A band-filling lower bound for the infinite-U Hubbard model on the square bilayer at n = 3/4

Spin-½ electrons move on an infinite two-dimensional lattice with sites A and B in each cell, and the operators c are projected so that no site is doubly occupied. Each cell's bonds, with the far end's cell offset in brackets, are of two types:
  α: A–A(1,0), B–B(1,0), A–A(0,1), B–B(0,1), with t = 1
  β (between the layers): A–B, with t = 0.7
Each site has five bonds.

  H = −Σ_bonds t T_ij,

with T_ij = Σ_σ (c†_iσ c_jσ + h.c.) and n_i = n_i↑ + n_i↓. There are n = 3/4 electrons per site, or 3/2 per cell, and e is the ground-state energy per site. How well does Pauli's principle for the projected operators bound e?

Bounds are rounded outwards (lower ones down, upper ones up), and a tiny safety margin can shift even round values. Gaps and percentages come from the printed numbers.

All sites are equivalent, so a ground state averaged over lattice symmetries and spin rotations has ⟨n_iσ⟩ = 3/8. The projected operators obey {c_iσ, c†_jσ} = δ_ij (1 − n_i,−σ), so a level ε of the hopping matrix holds at most 5/8 of an electron of each spin. For any μ,
  e ≥ 0.75μ + 2 avg f(ε), with f = min(0, τ) and τ = (5/8)(ε − μ),
where avg is the mean over the levels.

At wave vector k the levels solve ε² + (4 cos k₁ + 4 cos k₂)ε + 3.51 + 2 cos 2k₁ + 4 cos(k₁ + k₂) + 4 cos(k₁ − k₂) + 2 cos 2k₂ = 0. Let w sum the products of t over the walks of j steps from A to each site. By j:
    1: 1 on A(−1,0), A(0,−1), A(0,1), A(1,0); 0.7 on B. Σw² = 4.49.
    2: 4.49 on A; 2 on A(−1,−1), A(−1,1), A(1,−1), A(1,1); 1.4 on B(−1,0), B(0,−1), B(0,1), B(1,0); 1 on A(−2,0), A(0,−2), A(0,2), A(2,0). Σw² = 48.0001.
    3: 10.47 on 4 sites; 8.743 on B; 4.2 on 4 sites; 3 on 8 sites; 2.1 on 4 sites; 1 on 4 sites. Σw² ≈ 679.12.
    4: 48.0001 on A; 29.88 on 4 sites; 26.572 on 4 sites; 18.94 on 4 sites; 8.4 on 8 sites; 6 on 4 sites; 4 on 8 sites; 2.8 on 4 sites; 1 on 4 sites. Σw² ≈ 11006.
The moment M_j = avg ε^j is (−1)^j w at the start, and M_2j = Σw². So M_2 = 4.49, M_4 = 48.0001, M_6 ≈ 679.12 and M_8 ≈ 11006, and odd ones vanish. Numbers marked ≈ are rounded from exact fractions, which the later steps use.

A site's |t| add up to 4.7, so x = ε/4.7 lies in [−1, 1], and any polynomial p(x) ≤ f there gives a bound. It suffices that p ≤ 0 and p ≤ τ, which exact root isolation confirms. The mean of x^j is M_j/4.7^j, shown rounded where it is long.
  μ = 0.4: τ = 0.625ε − 0.25, p = −1.6x² + 1.741x − 0.474, and 0.3 + 2(−0.474 − 1.6 × 0.20326) gives e ≥ −1.2985.
  μ = 0.4: τ = 0.625ε − 0.25, p = 1.036x⁴ − 0.243x³ − 2.235x² + 1.836x − 0.396, and 0.3 + 2(−0.396 − 2.235 × 0.20326 + 1.036 × 0.098367) gives e ≥ −1.1968.
  μ = 0.5: τ = 0.625ε − 0.3125, p = −1.93x⁶ + x⁵ + 3.369x⁴ − 1.315x³ − 2.857x² + 2.09x − 0.384, and 0.375 + 2(−0.384 − 2.857 × 0.20326 + 3.369 × 0.098367 − 1.93 × 0.063003) gives e ≥ −1.1349.
For the last, with each entry rounded from its exact value:
ε | τ | f | p
−4.7 | −3.250 | −3.250 | −3.577
−3.525 | −2.516 | −2.516 | −2.519
−2.35 | −1.781 | −1.781 | −1.830
−1.175 | −1.047 | −1.047 | −1.053
0 | −0.313 | −0.313 | −0.384
1.175 | 0.422 | 0 | −0.047
2.35 | 1.156 | 0 | −0.006
3.525 | 1.891 | 0 | −0.019
4.7 | 2.625 | 0 | −0.027

Upper bounds come from trial states. Uncorrelated sites, filled at random, have energy 0. A Fermi sea with one fixed spin direction on each site (a net spin of 0.38 per site) gives e ≤ −0.6868. Separate strips holding 4/5 of the bonds, in matrix-product states of bond dimension 50, give e ≤ −0.6054. A gap is the distance from a lower bound to −0.6868, relative to the energy 0.6868 gained over the uncorrelated sites.

Higher degrees use longer walks:
highest degree allowed | μ | lower bound | gap | seconds
2 | 0.4 | −1.2985 | 89% | 0.1
4 | 0.4 | −1.1968 | 74% | <0.1
6 | 0.5 | −1.1349 | 65% | <0.1
8 | 0.48 | −1.1093 | 62% | 0.1
12 | 0.63 | −1.0796 | 57% | 0.2
16 | 0.61 | −1.0669 | 55% | 0.3
24 | 0.58 | −1.0570 | 54% | 0.5

Without the projection, the degree-24 bound on the free band is −1.6591, a gap of 142%. The table's last row closes 62% of that.

Anderson's bound instead spreads one cell of H − μN over equivalent terms of an operator h on the sites A01 A10 A11 B11 A12 A21, numbered from 1, and takes its lowest level over all particle numbers. Sites are named by position, so B10 is site B of cell (1,0). The best weights, at μ = 1.8, round to
  h = −4(T_13 + T_23 + T_35 + T_36)/4 − 0.7 T_34 − 0.77(n_1 + n_2 + n_5 + n_6)/4 − 2.73 n_3 − 0.1 n_4.
With 0, 1, 2, … electrons the lowest levels are about 0.00, −3.93, −4.591, −4.610, −4.619, −4.617, −3.60. The proved minimum gives e ≥ [−4.6186 + 1.8 × 1.5]/2 = −0.9593. A separate certificate, not shown, has less rounded coefficients, and its own minimum over all particle numbers gives −0.9587.
Below, n varies, and new upper bounds are from mean-field states.
n | no projection | degree 24 | cluster | upper bound
1/8 | −0.4991 | −0.4940 | −0.5876 | −0.4320
1/4 | −0.8706 | −0.8417 | −1.0343 | −0.6868
1/2 | −1.3849 | −1.1919 | −1.2512 | −0.8679
3/4 | −1.6591 | −1.0570 | −0.9587 | −0.6868
7/8 | −1.7276 | −0.7281 | −0.5876 | −0.4320
The cluster beats the degree-24 bound at n = 3/4 and 7/8.

Result: −0.9587 ≤ e ≤ −0.6868, a gap of 40%. The lower bound comes from the separate certificate for the cluster.